Squares of differential operators for a position-dependent mass

(a) On the line, with p = −i d/dx, let H = 3px²p + p² + 4x⁴ + x². Enclose E₀, the infimum of ⟨H⟩.
(b) As in (a), with H = 3px²p + p² + 4x⁴ + 6x².

Bounds are rounded outwards (lower ones down, upper ones up). Gaps and percentages come from the rounded numbers as printed.

(a) H is real, so take ψ real. Products are reduced by parts: ∫fψψ′ = −½∫f′ψ².

The squares
  4‖x²ψ − (3/8)ψ‖² = ⟨4x⁴ − 3x² + 9/16⟩
  3‖xψ′‖² = ⟨3px²p⟩
  ‖ψ′ + 2xψ‖² = ⟨p² + 4x² − 2⟩
add up to ⟨H − 23/16⟩, so E₀ ≥ 23/16 > 1.43.

Mixing xψ′ into the squares does better:
  4‖x²ψ + (5/6)xψ′ + (1/4)ψ‖² = ⟨(25/9)px²p + 4x⁴ − 8x² − 7/12⟩
  (2/9)‖xψ′ + (3/4)ψ‖² = ⟨(2/9)px²p − 1/24⟩
  ‖ψ′ + 3xψ‖² = ⟨p² + 9x² − 3⟩
These add up to ⟨H − 29/8⟩, so E₀ ≥ 29/8 > 3.62.

The state e^(−3x²/2) has ⟨px²p⟩ = 3/4, ⟨p²⟩ = 3/2, ⟨x⁴⟩ = 1/12 and ⟨x²⟩ = 1/6, so E₀ ≤ 9/4 + 3/2 + 1/3 + 1/6 = 17/4 = 4.25.

So 3.62 ≤ E₀ ≤ 4.25, a gap of 25% of the height above the least value of H's Weyl symbol (2.52). Numerically (uncertified) E₀ ≈ 4.023. On the same scale the lower bounds 1.43 and 3.62 miss it by 103% and 16%, and the upper by 9.0%.

(b) The squares
  4‖x²ψ − (1/6)ψ‖² = ⟨4x⁴ − (4/3)x² + 1/9⟩
  3‖xψ′‖² = ⟨3px²p⟩
  ‖ψ′ + (8/3)xψ‖² = ⟨p² + (64/9)x² − 8/3⟩
  (2/9)‖xψ‖² = ⟨(2/9)x²⟩
add up to ⟨H − 23/9⟩, so E₀ ≥ 23/9 > 2.55.

Mixing xψ′ into the squares does better:
  4‖x²ψ + (5/6)xψ′ + (7/24)ψ‖² = ⟨(25/9)px²p + 4x⁴ − (23/3)x² − 91/144⟩
  (2/9)‖xψ′ + (7/8)ψ‖² = ⟨(2/9)px²p − 7/288⟩
  ‖ψ′ + (11/3)xψ‖² = ⟨p² + (121/9)x² − 11/3⟩
  (2/9)‖xψ‖² = ⟨(2/9)x²⟩
These add up to ⟨H − 415/96⟩, so E₀ ≥ 415/96 > 4.32.

The state e^(−3x²/2) has ⟨px²p⟩ = 3/4, ⟨p²⟩ = 3/2, ⟨x⁴⟩ = 1/12 and ⟨x²⟩ = 1/6, so E₀ ≤ 9/4 + 3/2 + 1/3 + 1 = 61/12 < 5.09.

So 4.32 ≤ E₀ ≤ 5.09, a gap of 23% of the height above the least value of H's Weyl symbol (3.40). Numerically (uncertified) E₀ ≈ 4.899. On the same scale the lower bounds 2.55 and 4.32 miss it by 69% and 17%, and the upper by 5.6%.